Six spin-polarized electrons on Haldane's sphere at 2l = 19 with V₃ repulsion

N = 6 spin-polarized electrons share the 20 orbitals of one Landau level on a sphere, a finite shell with l = 19/2. That is the value 2l = (7/2) N − 2 of Jain's ν = 2/7 state. With n_m the number of pairs of angular momentum 2l − m (m odd), and Haldane's pseudopotentials V_m as coefficients,
H = n₃.
Bound the ground-state energy E.

Bounds are rounded outwards (lower ones down, upper ones up). Gaps come from the printed numbers.

The 10 numbers n_m ≥ 0 sum to 15. Spread evenly over the pair states they give 2.605, the mean energy of all 38,760 states. The occupations 11000000000001110010 of the L_z orbitals give E ≤ 0.844. An unrestricted determinant (40 ms) gives E ≤ 0.471. The best vector in 1,242 occupation states (30 ms) gives E ≤ 0.084. Gaps to the best upper bound are given as shares of the 2.521 gained below that mean.

Minimizing ⟨H⟩ over mean n_m, under conditions that every state obeys, bounds E from below. The rank-k density multipole has the square G_k = 6 + 2 Σ R_k(m) n_m ≥ 0, where the 6j symbol in R_k(m) = 20(−1)^m{19/2 19/2 19−m; 19/2 19/2 k} makes it a polynomial in x = (19 − m)(20 − m)/199.5 − 1: R₁ = x, R₂ = (399 x² + 2 x − 133)/264.
The G_k with k ≤ 10 leave the bound at the trivial 0. So does the full linear program, which leaves a gap of 3.3%.

For cubic O, O†O + OO† has no three-body part, so it constrains the n_m too. Its positivity for O = a†a†a† (T1: 24 blocks up to 3×3, 20 ms) leaves the bound as it is. Adding O = a†a†a (T2: 28 blocks up to 10×10, 60 ms) leaves the bound as it is. In all, 0.000 ≤ E ≤ 0.084. The lower bound doesn't even rule out a zero-energy state.

The mean n_m at each optimum, and the structure factor from all the unrounded n_m (uncertified):
m | x | spread evenly | linear program | best trial
1 | 0.71 | 2.92 | 1.36 | 2.85
3 | 0.36 | 2.61 | 0 | 0.08
5 | 0.05 | 2.29 | 3.20 | 2.47
7 | −0.22 | 1.97 | 7.58 | 1.99
9 | −0.45 | 1.66 | 0 | 3.13
11 | −0.64 | 1.34 | 0.12 | 2.16
13 | −0.79 | 1.03 | 1.60 | 1.15
15 | −0.90 | 0.71 | 0 | 1.04
17 | −0.97 | 0.39 | 0 | 0.09
19 | −1.00 | 0.08 | 1.14 | 0.05
G_k/6 for k = 1, …, 12, linear program: 0, 0.11, 1.20, 2.00, 0, 0.44, 1.10, 1.66, 0, 1.47, 0.98, 1.33.
Best trial: 0.00, 0.87, 1.46, 0.56, 0.56, 0.54, 0.65, 0.82, 1.19, 1.00, 0.79, 0.84.

With the same H and other fluxes, these conditions give only E ≥ 0, and the upper bounds are 0.187 at 2l = 17, 0.177 at 2l = 18, 0.084 at 2l = 19 and 0.060 at 2l = 20.
The cusp E(18) + E(20) − 2E(19) lies between −0.168 and 0.237, which leaves its sign open.